Certified bond orders and spin correlations of a C₁₂H₁₂ hydrocarbon with one square in the Hubbard model

The molecule is C₁₂H₁₂, with the SMILES C=CC1=CC(=C)C1=C(C=C)C=C. Its 12 carbons, numbered in that order, have one π orbital each, and the 12 bonds are 1–2–3–4–5–6, 7–8–9–10, 11–12, 3–7, 5–7 and 8–11. The Hamiltonian is H = −t Σ hᵢⱼ + U Σ nᵢ↑nᵢ↓, where hᵢⱼ = Σσ (c†ᵢσ cⱼσ + h.c.) hops along a bond. Here t = 1 and U = 3, so energies are in units of t.

Consider the lowest state of this finite lattice model with 12 π electrons and total spin S = Sᶻ = 0, or the equal mixture if there are several. We bound its expectation values of 12 local operators X, such as h₉,₁₀, n₆↑n₆↓ and S₉·S₁₀. A bond's order is ⟨hᵢⱼ⟩/2.

Bounds are rounded outwards (lower ones down, upper ones up, after a tiny safety margin that can shift even round values). Ratios and percentages come from the printed numbers.

The Hückel levels are ±2.430, ±1.750, ±1.276, ±1, ±0.533 and ±0.346, so 12 free electrons close a shell below a gap of 0.692. Atom by atom, the frontier orbitals are (0.30, 0.10, −0.26, −0.54, 0.08, 0.22, 0.35, 0.31, −0.12, −0.35, −0.12, −0.35) at −0.346 and (0.30, −0.10, −0.26, 0.54, 0.08, −0.22, −0.35, 0.31, 0.12, −0.35, 0.12, −0.35) at 0.346. A Lanczos vector of spin 0 over 853,776 determinants shows that the lowest singlet has ⟨H⟩ ≤ −8.0303, against −6.8029 for the best determinant found, a correlation energy of 1.2274. So that singlet's ⟨X⟩ lies between the least and greatest values over all moments that obey its ceiling on ⟨H⟩, make ⟨A†B⟩ a positive semidefinite matrix, and have ⟨A†Z⟩ = 0 for Z = Σnᵢ − 12 and the total Sᶻ and S⁺. They are also invariant under spin rotations, particle–hole conjugation and the symmetry (9↔11, 10↔12). A and B run over 1, cᵢσ, nᵢ, nᵢ↑nᵢ↓, cᵢ↑cᵢ↓ and the spins Sᵢ and the families below, together with adjoints, spin-rotated images and i ↔ j.

level | added | moments | ⟨H⟩ ≥ | room under the ceiling | room/correlation energy | seconds for all X
1 | nᵢ↓cᵢ↑ on the 12 atoms | 296 | −8.8466 | 0.8163 | 67% | 1.9
2 | Sᶻᵢcⱼ↑ + S⁻ᵢcⱼ↓ on the 12 bonds | 545 | −8.3665 | 0.3362 | 27% | 3.9
3 | Sᶻᵢcₖ↑ + S⁻ᵢcₖ↓ on the 14 pairs i, k two bonds apart; c†ᵢσ cⱼσ′ and cᵢσ cⱼσ′ on the 12 bonds; c†ⱼ↓cᵢ↑cᵢ↓ on the 12 bonds | 1830 | −8.1788 | 0.1485 | 12% | 78
4 | stationarity conditions, ⟨[H, A†B]⟩ = 0, true of any eigenstate, for A and B of the form cᵢ↑ or nᵢ↓cᵢ↑ | 1882 | −8.1725 | 0.1422 | 12% | 83

Each end of each interval on ⟨X⟩ has its own verified certificate.

X | free electrons | level 1 | level 2 | level 3 | level 4 | symmetry-averaged trial state
h₁₂ | 1.765 | [−0.02, 2.00] | [0.54, 1.91] | [0.869, 1.802] | [1.040, 1.576] | 1.460
h₂₃ | 0.906 | [−0.28, 1.82] | [0.10, 1.56] | [0.314, 1.327] | [0.461, 1.167] | 0.782
h₃₄ | 1.344 | [−0.39, 1.87] | [0.17, 1.70] | [0.530, 1.558] | [0.665, 1.426] | 1.158
h₃₇ | 0.784 | [−0.46, 1.75] | [−0.03, 1.49] | [0.231, 1.259] | [0.368, 1.115] | 0.716
h₅₇ | 0.670 | [−0.49, 1.69] | [−0.09, 1.38] | [0.160, 1.134] | [0.322, 0.972] | 0.611
h₉,₁₀ | 1.782 | [0.47, 1.92] | [0.87, 1.81] | [1.075, 1.713] | [1.226, 1.557] | 1.468
h₉,₁₀ − h₅₇ | 1.112 | [−0.70, 2.04] | [−0.16, 1.62] | [0.167, 1.363] | [0.388, 1.147] | 0.857
n₆↑n₆↓ | 0.250 | [−0.01, 0.38] | [0.01, 0.24] | [0.033, 0.184] | [0.062, 0.143] | 0.100
n₈↑n₈↓ | 0.250 | [0.01, 0.39] | [0.05, 0.27] | [0.081, 0.225] | [0.114, 0.200] | 0.151
S₄·S₆ | 0.000 | [−0.74, 0.74] | [−0.61, 0.70] | [−0.278, 0.187] | [−0.261, 0.179] | 0.092
S₅·S₇ | −0.042 | [−0.71, 0.71] | [−0.47, 0.15] | [−0.322, 0.086] | [−0.301, 0.077] | −0.084
S₉·S₁₀ | −0.298 | [−0.72, 0.72] | [−0.64, −0.26] | [−0.591, −0.346] | [−0.545, −0.381] | −0.499

Level 2 proves that the interaction lowers ⟨n₆↑n₆↓⟩. Level 3 proves that bond 9–10 has a higher order than 5–7, that the interaction lowers ⟨S₉·S₁₀⟩ and that the interaction lowers ⟨n₈↑n₈↓⟩. No level proves that the spins on atoms 4 and 6 are ferromagnetically correlated, as in the trial state. Subtracting level 4's intervals of h₉,₁₀ and h₅₇ would give [0.254, 1.235], 1.29 times as wide as bounding the difference itself. Stationarity narrows the intervals by 5% for S₄·S₆ up to 48% for h₉,₁₀.

A worse trial state raises the ceiling. At level 3 the interval for h₅₇ then grows like this:

ceiling raised by | room | interval | width/√room
0 | 0.1485 | [0.160, 1.134] | 2.5
0.1 | 0.2485 | [0.017, 1.269] | 2.5
0.4 | 0.5485 | [−0.289, 1.537] | 2.5
2 | 2.1485 | [−1.199, 1.996] | 2.2

From the first row to the third, the width goes as the room to the power 0.48, near the ½ expected if the least energy at fixed ⟨X⟩ is quadratic in ⟨X⟩.